Traces of powers of H for a Kitaev–Γ model on an open chain of three sites

Each site has a spin ½ with Pauli matrices X, Y, Z, and a string is a product of these. From symmetries and four moments of the spectrum, bound the lowest eigenvalue E₀ of
  (a) H = −X₁X₂ − Z₂Z₃ − Y₁Z₂ − Z₁Y₂ − X₂Y₃ − Y₂X₃
  (b) H = Z₁Z₂ + X₂X₃ − X₁Y₂ − Y₁X₂ − Y₂Z₃ − Z₂Y₃
  (c) H = −2Z₁Z₂ − 2X₂X₃ + X₁Y₂ + Y₁X₂ + Y₂Z₃ + Z₂Y₃

Bounds are rounded outwards (lower ones down, upper ones up). Percentages come from the rounded numbers as printed.

(a) Let τ be the trace divided by 8, which picks out the constant term. Then τ(H) = 0 and τ(H²) = 1 + 1 + 1 + 1 + 1 + 1 = 6. The commuting pairs give
  2(−X₁X₂)(−Y₁Z₂) = 2Z₁Y₂
  2(−X₁X₂)(−Z₁Y₂) = 2Y₁Z₂
  2(−X₁X₂)(−X₂Y₃) = 2X₁Y₃
  2(−Z₂Z₃)(−Y₁Z₂) = 2Y₁Z₃
  2(−Z₂Z₃)(−X₂Y₃) = 2Y₂X₃
  2(−Z₂Z₃)(−Y₂X₃) = 2X₂Y₃
  2(−Y₁Z₂)(−Z₁Y₂) = 2X₁X₂
  2(−Z₁Y₂)(−Y₂X₃) = 2Z₁X₃
  2(−X₂Y₃)(−Y₂X₃) = 2Z₂Z₃
so H² = 6 + 2Z₁Y₂ + 2Y₁Z₂ + 2X₁Y₃ + 2Y₁Z₃ + 2Y₂X₃ + 2X₂Y₃ + 2X₁X₂ + 2Z₁X₃ + 2Z₂Z₃. Pairing equal strings, τ(H³) = −2 − 2 − 2 − 2 − 2 − 2 = −12 and τ(H⁴) = 6² + 2² + 2² + 2² + 2² + 2² + 2² + 2² + 2² + 2² = 72.

By Samuelson's inequality, a value taken by a fraction w of a list is within √(variance·(1/w − 1)) of its mean. With w = 1/8, E₀ ≥ −√(6·7) = −√42 ≥ −6.4808. But Y₁Z₂Z₃ and X₁X₂Y₃ commute with H and anticommute with each other, so every level is at least double. Then w = 1/4 and E₀ ≥ −3√2 ≥ −4.2427.

The same inequality holds for the spectrum of (H − 1)². For (H − a)², the mean is τ(H²) + a² and the variance is τ(H⁴) − τ(H²)² − 4aτ(H³) + 4a²τ(H²). Here the mean is 6 + 1 = 7 and the variance is 72 − 36 + 48 + 24 = 108. So (E₀ − 1)² ≤ 7 + √(108·3) = 25, and E₀ ≥ −4.

The best mixed state proportional to (H − b)² has as its energy the lower root of τ(H²)x² − τ(H³)x − τ(H²)². From 6x² + 12x − 36 = 0, E₀ ≤ −1 − √7 ≤ −3.6457. To do better, take the state (unnormalized, with Z = 1 on ↑):
  5|↑↑↑⟩ + |↑↑↓⟩ + 2i|↑↓↑⟩ + 4i|↑↓↓⟩ + 3i|↓↑↑⟩ + i|↓↑↓⟩ + 2|↓↓↑⟩ on sites 1, 2 and 3, with ⟨X₁X₂⟩ = ⟨Y₁Z₂⟩ = ⟨Z₁Y₂⟩ = ⟨X₂Y₃⟩ = ⟨Y₂X₃⟩ = ⟨Z₂Z₃⟩ = 2/3
This gives ⟨H⟩ = −2/3 − 2/3 − 2/3 − 2/3 − 2/3 − 2/3 = −4. The bounds meet, so E₀ = −4.

(b) Here τ(H²) = 1 + 1 + 1 + 1 + 1 + 1 = 6. The commuting pairs give
  2(Z₁Z₂)(−X₁Y₂) = −2Y₁X₂
  2(Z₁Z₂)(−Y₁X₂) = −2X₁Y₂
  2(Z₁Z₂)(−Z₂Y₃) = −2Z₁Y₃
  2(X₂X₃)(−Y₁X₂) = −2Y₁X₃
  2(X₂X₃)(−Y₂Z₃) = −2Z₂Y₃
  2(X₂X₃)(−Z₂Y₃) = −2Y₂Z₃
  2(−X₁Y₂)(−Y₁X₂) = 2Z₁Z₂
  2(−X₁Y₂)(−Y₂Z₃) = 2X₁Z₃
  2(−Y₂Z₃)(−Z₂Y₃) = 2X₂X₃
so H² = 6 − 2Y₁X₂ − 2X₁Y₂ − 2Z₁Y₃ − 2Y₁X₃ − 2Z₂Y₃ − 2Y₂Z₃ + 2Z₁Z₂ + 2X₁Z₃ + 2X₂X₃. Pairing equal strings, τ(H³) = 2 + 2 + 2 + 2 + 2 + 2 = 12 and τ(H⁴) = 6² + 2² + 2² + 2² + 2² + 2² + 2² + 2² + 2² + 2² = 72.

With w = 1/8, E₀ ≥ −√(6·7) = −√42 ≥ −6.4808. But Y₁X₂X₃ and Z₁Z₂Y₃ commute with H and anticommute with each other, so every level is at least double. Then w = 1/4 and E₀ ≥ −3√2 ≥ −4.2427.

The same inequality holds for the spectrum of (H − 3/2)². Here the mean is 6 + 9/4 = 33/4 and the variance is 72 − 36 − 72 + 54 = 18. So (E₀ − 3/2)² ≤ 33/4 + √(18·3) = 33/4 + 3√6, and E₀ ≥ −2.4495.

From 6x² − 12x − 36 = 0, E₀ ≤ 1 − √7 ≤ −1.6457. To do better, take the uniform mixture with Z₁Z₂ = −1, Z₂Y₃ = 1. Only products of the fixed strings have nonzero means, so ⟨X₂X₃⟩ = ⟨X₁Y₂⟩ = ⟨Y₁X₂⟩ = ⟨Y₂Z₃⟩ = 0. This gives ⟨H⟩ = −1 − 1 = −2.

Hence −2.4495 ≤ E₀ ≤ −2, a gap of 22% of the trial energy's depth below the spectrum's mean (at 0). Numerically (uncertified) E₀ ≈ −2.0000, so the lower bound has all of the slack.

(c) Here τ(H²) = 4 + 4 + 1 + 1 + 1 + 1 = 12. The commuting pairs give
  2(−2Z₁Z₂)(X₁Y₂) = −4Y₁X₂
  2(−2Z₁Z₂)(Y₁X₂) = −4X₁Y₂
  2(−2Z₁Z₂)(Z₂Y₃) = −4Z₁Y₃
  2(−2X₂X₃)(Y₁X₂) = −4Y₁X₃
  2(−2X₂X₃)(Y₂Z₃) = −4Z₂Y₃
  2(−2X₂X₃)(Z₂Y₃) = −4Y₂Z₃
  2(X₁Y₂)(Y₁X₂) = 2Z₁Z₂
  2(X₁Y₂)(Y₂Z₃) = 2X₁Z₃
  2(Y₂Z₃)(Z₂Y₃) = 2X₂X₃
so H² = 12 − 4Y₁X₂ − 4X₁Y₂ − 4Z₁Y₃ − 4Y₁X₃ − 4Z₂Y₃ − 4Y₂Z₃ + 2Z₁Z₂ + 2X₁Z₃ + 2X₂X₃. Pairing equal strings, τ(H³) = −2·2 − 2·2 − 4 − 4 − 4 − 4 = −24 and τ(H⁴) = 12² + 4² + 4² + 4² + 4² + 4² + 4² + 2² + 2² + 2² = 252.

With w = 1/8, E₀ ≥ −√(12·7) = −2√21 ≥ −9.1652. Again every level is at least double. Then w = 1/4 and E₀ ≥ −6.

The same inequality holds for the spectrum of (H − 1)². Here the mean is 12 + 1 = 13 and the variance is 252 − 144 + 96 + 48 = 252. So (E₀ − 1)² ≤ 13 + √(252·3) = 13 + 6√21, and E₀ ≥ −5.3637.

From 12x² + 24x − 144 = 0, E₀ ≤ −1 − √13 ≤ −4.6055. To do better, take the state:
  5|↑↑↑⟩ − 3i|↑↑↓⟩ − 2i|↑↓↑⟩ + 2|↑↓↓⟩ + |↓↑↑⟩ − i|↓↑↓⟩ − 4i|↓↓↑⟩ on sites 1, 2 and 3, with ⟨X₁Y₂⟩ = ⟨Y₁X₂⟩ = ⟨Y₂Z₃⟩ = ⟨Z₂Y₃⟩ = −2/3, ⟨Z₁Z₂⟩ = ⟨X₂X₃⟩ = 2/3
This gives ⟨H⟩ = −2·(2/3) − 2·(2/3) − 2/3 − 2/3 − 2/3 − 2/3 = −16/3 ≤ −5.3333.

Hence −5.3637 ≤ E₀ ≤ −5.3333, a gap of 0.57% of the trial energy's depth below the spectrum's mean (at 0). Numerically E₀ ≈ −5.3589, so the upper bound has 84% of the slack.